Two electrons on a ring with two barriers

Two electrons (ħ = m = 1) move in the continuum on a ring of circumference 8, with −4 ≤ x ≤ 4, in the potential v(x) = 0.5χ[−2.5, −1.5] + χ[1.75, 2.25], where χ is 1 on its interval and 0 elsewhere. They have the softened Coulomb repulsion w(r) = 1/√(r² + 1) along the chord r = (8/π)|sin(πΔx/8)|. E is the lowest singlet without flux. What does a flux Φ of half a quantum do?

Bounds, including those on w and one-electron levels, are rounded outwards (lower ones down, upper ones up). Tabulated gaps come from the printed numbers.

The lowest one-electron levels are:
Φ | orbital | free wavenumber | energy to first order in v | certified at least
0 | 1 | 0 | 0 + 0.125 | 0.101
0 | 2, 3 | ±(1/4)π | 0.308 + 0.125 ± 0.117 | 0.315, 0.527
½ | 1, 2 | ±(1/8)π | 0.077 + 0.125 ± 0.001 | 0.171, 0.173
Dropping w gives E ≥ 2 × 0.101 = 0.202, and w ≥ w(8/π) ≥ 0.365 raises that to 0.567.

A preliminary trial state gives E ≤ 0.72. Bazley's inequality w ≥ P[P(w + c)⁻¹P]⁻¹P − c holds for any projection P and shift c > 0. If P keeps the orbital products with energy under the cutoff 0.72 + c, all others stay at or above 0.72, and a finite matrix gives the bound. For the orbitals (1,1) alone, ⟨w⟩ ≈ 0.571 would become 1/0.8064 − 0.7 ≈ 0.540 at c = 0.7. The cutoff 1.42 keeps seven singlets and gives 0.711. The final trial state's main configurations in the first eight orbitals have these uncertified weights.
orbitals | energy | in that matrix's lowest state | in the final trial state
(1,1) | 2 × 0.101 = 0.202 | 0.9078 | 0.9063
(2,2) | 2 × 0.315 = 0.630 | 0.0809 | 0.0821
(3,3) | 2 × 0.527 = 1.054 | 0.0113 | 0.0115
all others | – | under 0.0005 | 0.0001

Rayleigh–Ritz gives upper bounds, and gaps are relative to w's effect, 0.510.
c | cutoff | states | lower | upper | gap | time
0.7 | 1.42 | 7 | 0.71181 | 0.71238 | 0.11% | 40 ms
3 | 3.72 | 21 | 0.712083 | 0.712126 | 0.0084% | 40 ms
10 | 10.72 | 57 | 0.712095 | 0.712110 | 0.0029% | 40 ms
At the fixed cutoff 3.72, c = 0.15 gives 0.711979, c = 1.5 gives 0.712063, c = 3 gives 0.712083 and c = 3.3 gives only the omitted states' 3.72 − 3.3 = 0.42. Altogether 0.712095 ≤ E ≤ 0.712110. Even without w, the enclosures of the orbital energies would leave a gap of 1.4×10⁻⁵.

The same method encloses the other states.
state | bound without w | main orbitals and weight | lower | upper | minus E
lowest triplet at Φ = 0 | 0.416 | (1,2), over 99% | 0.8314915 | 0.8314995 | [0.1193815, 0.1194045]
lowest singlet at Φ = ½ | 0.342 | (1,1), 49% | 0.8008814 | 0.8008910 | [0.0887714, 0.0887960]
lowest triplet at Φ = ½ | 0.344 | (1,2), over 99% | 0.764937 | 0.764950 | [0.052827, 0.052855]
The flux raises the ground state by between 0.052827 and 0.052855. The ground state is a singlet at Φ = 0 and a triplet at Φ = ½.

Other repulsions give:
w | ground state at Φ = 0 | at Φ = ½ | shift
0.1/√(r² + 1) | singlet [0.25849, 0.25852] | triplet [0.38693, 0.38696] | [0.12841, 0.12847]
0.25/√(r² + 1) | singlet [0.34034, 0.34036] | triplet [0.45050, 0.45052] | [0.11014, 0.11018]
0.5/√(r² + 1) | singlet [0.47038, 0.47040] | triplet [0.55590, 0.55592] | [0.08550, 0.08554]
1.5/√(r² + 1) | singlet [0.93790, 0.93792] | triplet [0.97193, 0.97195] | [0.03401, 0.03405]